Cutting cytosine into fragments: lower bounds in the Hubbard model

The molecule is C₄H₅N₃O, with the SMILES NC1=NC(=O)NC=C1. Its eight heavy atoms, numbered in that order, have one π orbital each, and the eight bonds are 1–2–3–4–5, 6–7–8, 2–8 and 4–6. The Hamiltonian is H = −t Σ hᵢⱼ + Σ εᵢnᵢ + U Σ nᵢ↑nᵢ↓, where hᵢⱼ = Σσ (c†ᵢσ cⱼσ + h.c.) hops along a bond. Here t = 1 and U = 8, so energies are in units of t. The site energy εᵢ is −5.5 on nitrogens 1 and 6, −0.5 on nitrogen 3, −1 on oxygen 5, and 0 elsewhere.

We bound E₀, the lowest energy of this finite lattice model with 10 π electrons, using interacting pieces of at most six atoms.

Bounds are rounded outwards (lower ones down, upper ones up). Gaps and percentages come from the printed numbers.

From above, the best determinant found, which breaks spin symmetry with |n↑ − n↓| up to 0.96, gives −9.266 and a Lanczos vector of spin 0 over 3136 determinants gives E₀ ≤ −9.834, with a hopping energy of −4.48. For a lower bound, put xᵢ = nᵢ − 1 and qᵢ = xᵢ²/2. Since Σxᵢ = 2, the on-site terms equal 8Σqᵢ − 5.5x₁ − 0.5x₃ − x₅ − 5.5x₆ − 4.5, and any multiple μ(Σxᵢ − 2) can be subtracted. If H is cut into pieces, E₀ is at least the sum of their lowest eigenvalues, each taken over all electron numbers N and spins S (Anderson's bound).

Start with the hexagons with linking pieces. A linking piece is a bond that those rings miss, with its neighbours if that makes at most six. Each term is shared equally among those of the three pieces that contain it. Here μ = 0.6, which leaves a constant of −3.3.

piece | how many | N, S | energy ≥
−h₁₂ − 0.5(h₂₃ + h₂₈) + 8q₁ + 4(q₂ + q₈) + (8/3)q₃ − 6.1x₁ − 0.3(x₂ + x₈) − (11/30)x₃ | 1 | 5, 1/2 | −2.7477
−0.5(h₂₃ + h₂₈ + h₃₄ + h₄₆) − (h₆₇ + h₇₈) + 4(q₂ + q₄ + q₆ + q₈) + (8/3)q₃ + 8q₇ − 0.3(x₂ + x₄ + x₈) − (11/30)x₃ − 3.05x₆ − 0.6x₇ | 1 | 7, 1/2 | −2.4774
−0.5(h₃₄ + h₄₆) − h₄₅ + (8/3)q₃ + 4(q₄ + q₆) + 8q₅ − (11/30)x₃ − 0.3x₄ − 1.6x₅ − 3.05x₆ | 1 | 5, 1/2 | −1.8649

So E₀ ≥ −3.3 − 2.7477 − 2.4774 − 1.8649 = −10.3900. The pieces' ground states disagree: ⟨h₃₄⟩ is 0.47 in {3, 4, 5, 6} but 0.80 in {2, 3, 4, 6, 7, 8} (the trial state has 0.47), and ⟨q₈⟩ is 0.021 in {1, 2, 3, 8} but 0.061 in {2, 3, 4, 6, 7, 8} (the trial state has 0.040). Moving a little of a term to the piece where it contributes the higher energy raises the sum.

The next table tunes the shares, then adds a free-electron piece that spans the whole graph (its minimum is −Σ|one-electron levels|), and then lets overlapping pieces trade terms Sᵢ·Sⱼ, xᵢxⱼ and longer hops that cancel in the sum. Each entry has its own tuned μ. A piece that lies inside a larger one is dropped.

pieces | how many | atoms in each | equal | tuned | free piece | trades | gap/hopping energy | seconds
bonds | 8 | 2 | −12.841 | −12.299 | −12.076 | −12.076 | 50% | 1.7
stars (an atom and its neighbours) | 6 | 3–4 | −10.975 | −10.275 | −10.275 | −10.221 | 8.6% | 3.3
connected triples | 10 | 3 | −11.355 | −10.503 | −10.503 | −10.454 | 14% | 5.1
hexagons with linking pieces | 3 | 4–6 | −10.390 | −9.996 | −9.996 | −9.945 | 2.5% | 9.3
connected sets of four | 12 | 4 | −10.879 | −10.115 | −10.115 | −9.992 | 3.5% | 17
bonds with all their neighbours | 6 | 4–5 | −10.665 | −9.998 | −9.998 | −9.910 | 1.7% | 9.9

For the bonds with all their neighbours, the three steps remove 80%, 0% and 11% of the equal shares' gap. The bonds with all their neighbours end above the hexagons with linking pieces, although the latter have up to six atoms.

Here is a whole certificate on the hexagons with linking pieces, with the shares from the column “trades” rounded. Here μ = 0.86, which leaves a constant of −2.78. One piece is left with no terms. A piece's slack is its mean in the trial state less its bound.

piece | copies | N, S | energy ≥ | slack
−h₁₂ − 0.41h₂₃ − 0.2h₂₈ + 0.01h₃₈ + 8q₁ + 5.77q₂ + 0.75q₃ + 0.09q₈ − 6.36x₁ − 0.14x₂ − 0.04x₃ + 0.01x₈ − 0.28x₂x₃ + 0.7x₂x₈ − 0.43x₃x₈ − 0.22S₂·S₃ − 0.1S₂·S₈ | 1 | 7, 1/2 | −2.632 | 0.036
−0.59(h₂₃ + h₄₆) − 0.8h₂₈ − 0.45h₃₄ − 0.01(h₃₆ + h₃₈) − (h₆₇ + h₇₈) + 2.23q₂ + 6.85q₃ + 0.27q₄ + 3.72q₆ + 8q₇ + 7.91q₈ − 0.72x₂ − 1.6x₃ + 0.66x₄ − 4.15x₆ − 0.86x₇ − 0.87x₈ + 0.28x₂x₃ − 0.7x₂x₈ − 0.07x₃x₄ + 0.51x₃x₆ + 0.43x₃x₈ − 0.92x₄x₆ + 0.22S₂·S₃ + 0.1S₂·S₈ + 0.18S₃·S₆ + 0.92S₄·S₆ | 1 | 7, 1/2 | −3.781 | 0.053
−0.55h₃₄ + 0.01h₃₆ − h₄₅ − 0.41h₄₆ + 0.4q₃ + 7.73q₄ + 8q₅ + 4.28q₆ + 0.28x₃ − 1.52x₄ − 1.86x₅ − 2.21x₆ + 0.07x₃x₄ − 0.51x₃x₆ + 0.92x₄x₆ − 0.18S₃·S₆ − 0.92S₄·S₆ | 1 | 4, 0 | −0.764 | 0.033

So E₀ ≥ −2.78 − 2.632 − 3.781 − 0.764 = −9.957. The slacks add up to 0.122, which is this certificate's gap up to rounding, and 43% of that lies in the piece on {2, 3, 4, 6, 7, 8}. The best entry in the table of all the cuts gives −9.910 ≤ E₀ ≤ −9.834.